Ground state of a quantum graph with one independent loop and five Dirichlet ends

The wires are AB, AJ, BC, CD, DE, DF, DG, GH, GI, HJ, IK, IL, AO, BO, CO, HO, JO of length 1. On each, the Hamiltonian is −d²/dx². At an end marked O, ψ = 0. At the vertices A to L, ψ is continuous and its outgoing slopes add up to zero. Bound the lowest level λ₁.

Bounds are rounded outwards (lower ones down, upper ones up), and the tabulated energies are rounded up. Gaps come from the printed bounds.

The total length is 17, and cutting DE, DF, GI, IK or IL would isolate a part from O, so rearrangement onto an interval with one free end gives λ₁ ≥ π²/1156 ≥ 0.00853.

The torsion function w solves −w″ = 1. Its vertex values, named after the vertices, obey Σ(own − neighbour's)/ℓ = Σℓ/2, summed over a vertex's wires, of lengths ℓ:

6A − 2B − 2J = 3
−2A + 6B − 2C = 3
−2B + 6C − 2D = 3
−C + 4D − E − F − G = 2
−2D + 2E = 1
−2D + 2F = 1
−2D + 6G − 2H − 2I = 3
−2G + 6H − 2J = 3
−2G + 6I − 2K − 2L = 3
−2A − 2H + 6J = 3
−2I + 2K = 1
−2I + 2L = 1

So (A, B, C, D, E, F, G, H, I, J, K, L) = (987, 1123, 1689, 3251, 3482, 3482, 3427, 1755, 4582, 1145, 4813, 4813)/462.

wire | ℓ | w, with x from the first end | maximum | ∫w | ∫w²
AB | 1 | 47/22 + 367x/462 − x²/2 | 2.452 at x = 367/462 | 2.367 | 5.61
AJ | 1 | 47/22 + 389x/462 − x²/2 | 2.491 at x = 389/462 | 2.391 | 5.73
BC | 1 | 1123/462 + 797x/462 − x²/2 | 3.656 at C | 3.127 | 9.90
CD | 1 | 563/154 + 163x/42 − x²/2 | 7.037 at D | 5.430 | 30.44
DE | 1 | 3251/462 + x − x²/2 | 7.537 at E | 7.370 | 54.34
DF | 1 | 3251/462 + x − x²/2 | 7.537 at F | 7.370 | 54.34
DG | 1 | 3251/462 + 37x/42 − x²/2 | 7.425 at x = 37/42 | 7.311 | 53.46
GH | 1 | 3427/462 − 131x/42 − x²/2 | 7.418 at G | 5.692 | 33.49
GI | 1 | 3427/462 + 3x − x²/2 | 9.918 at I | 8.751 | 77.10
HJ | 1 | 585/154 − 379x/462 − x²/2 | 3.799 at H | 3.222 | 10.53
IK | 1 | 2291/231 + x − x²/2 | 10.4177 at K | 10.251 | 105.11
IL | 1 | 2291/231 + x − x²/2 | 10.4177 at L | 10.251 | 105.11
AO | 1 | 47/22 − 18x/11 − x²/2 | 47/22 at A | 38/33 | 1.71
BO | 1 | 1123/462 − 446x/231 − x²/2 | 2.431 at B | 1.299 | 2.18
CO | 1 | 563/154 − 243x/77 − x²/2 | 3.656 at C | 1.911 | 4.77
HO | 1 | 585/154 − 254x/77 − x²/2 | 3.799 at H | 1.983 | 5.13
JO | 1 | 1145/462 − 457x/231 − x²/2 | 2.478 at J | 1.323 | 2.26

For a positive function, the least value of −w″/w is a lower bound (Barta), so λ₁ ≥ 1/max w ≥ 0.09599. As a trial state, w gives λ₁ ≤ ∫w/∫w² ≈ 81.20/561.2, at most 0.1447.

A bound on λ₂ comes from the trace of the Green function. Between vertices it is the inverse R of the conductance matrix, and 231R has the lower triangle

A: 105
B: 42 107
C: 21 48 123
D: 21 37 90 233
E: 21 37 90 233 464
F: 21 37 90 233 233 464
G: 21 26 57 145 145 145 233
H: 21 15 24 57 57 57 90 123
I: 21 26 57 145 145 145 233 90 464
J: 42 19 15 26 26 26 37 48 37 107
K: 21 26 57 145 145 145 233 90 464 37 695
L: 21 26 57 145 145 145 233 90 464 37 464 695

Setting ψ = 0 at all vertices lowers no level, and reduces Σ1/λₙ by T = Σℓ(Rᵤᵤ + Rᵤᵥ + Rᵥᵥ)/3 = (254 + 254 + 278 + 446 + 930 + 930 + 611 + 446 + 930 + 278 + 1623 + 1623 + 105 + 107 + 123 + 123 + 107)/693 = 3056/231. It leaves the lowest levels π² and π². So 1/λ₁ ≤ T + 1/π², or λ₁ ≥ 0.07501, and 1/λ₂ ≤ T + 2/π² − 1/0.1447, or λ₂ ≥ 0.153. That barely clears 0.1447.

Grounding one more vertex (ψ = 0 there) gives a lowest level of at most λ₂. The new torsion function peaks at 9.990 for A, 9.827 for B, 8.724 for C, 6.039 for D, 129/16 for E, 129/16 for F, 3 for G, 7.638 for H, 71/16 for I, 9.561 for J, 5.363 for K and 5.363 for L. With G grounded it has A = 342/233, B = 747/466, C = 429/233, D = 564/233, E = 1361/466, F = 1361/466, H = 435/466, I = 5/2, J = 303/233, K = 3, L = 3 and peaks at K and at L, so Barta gives λ₂ ≥ 0.333.

The energy of w is 81.20/561.2 ≈ 0.14469, and its variance is 17/561.2 − 0.14469² ≈ 0.00936. Temple's bound is 0.14469 − 0.00936/(0.333 − 0.14469), so λ₁ ≥ 0.0949, no better than Barta's 0.09599. Each further step solves −v″ = w and replaces w by v. The table gives its energy and variance, and Temple's bound both with λ₂ ≥ 0.333 and with λ₂ ≥ 0.426, which an exact count of levels proves.

step | upper | variance | lower, with 0.333 | with 0.426 | smaller gap/upper | time so far
1 | 0.1447 | 0.00936 | 0.0949 | 0.1114 | 23% | 1 ms
2 | 0.133974 | 0.000239 | 0.13277 | 0.13315 | 0.62% | 5 ms
3 | 0.1334457 | 1.471×10⁻⁵ | 0.133371 | 0.133395 | 0.038% | 7 ms
4 | 0.13340462 | 1.263×10⁻⁶ | 0.1333982 | 0.1334003 | 0.0032% | 10 ms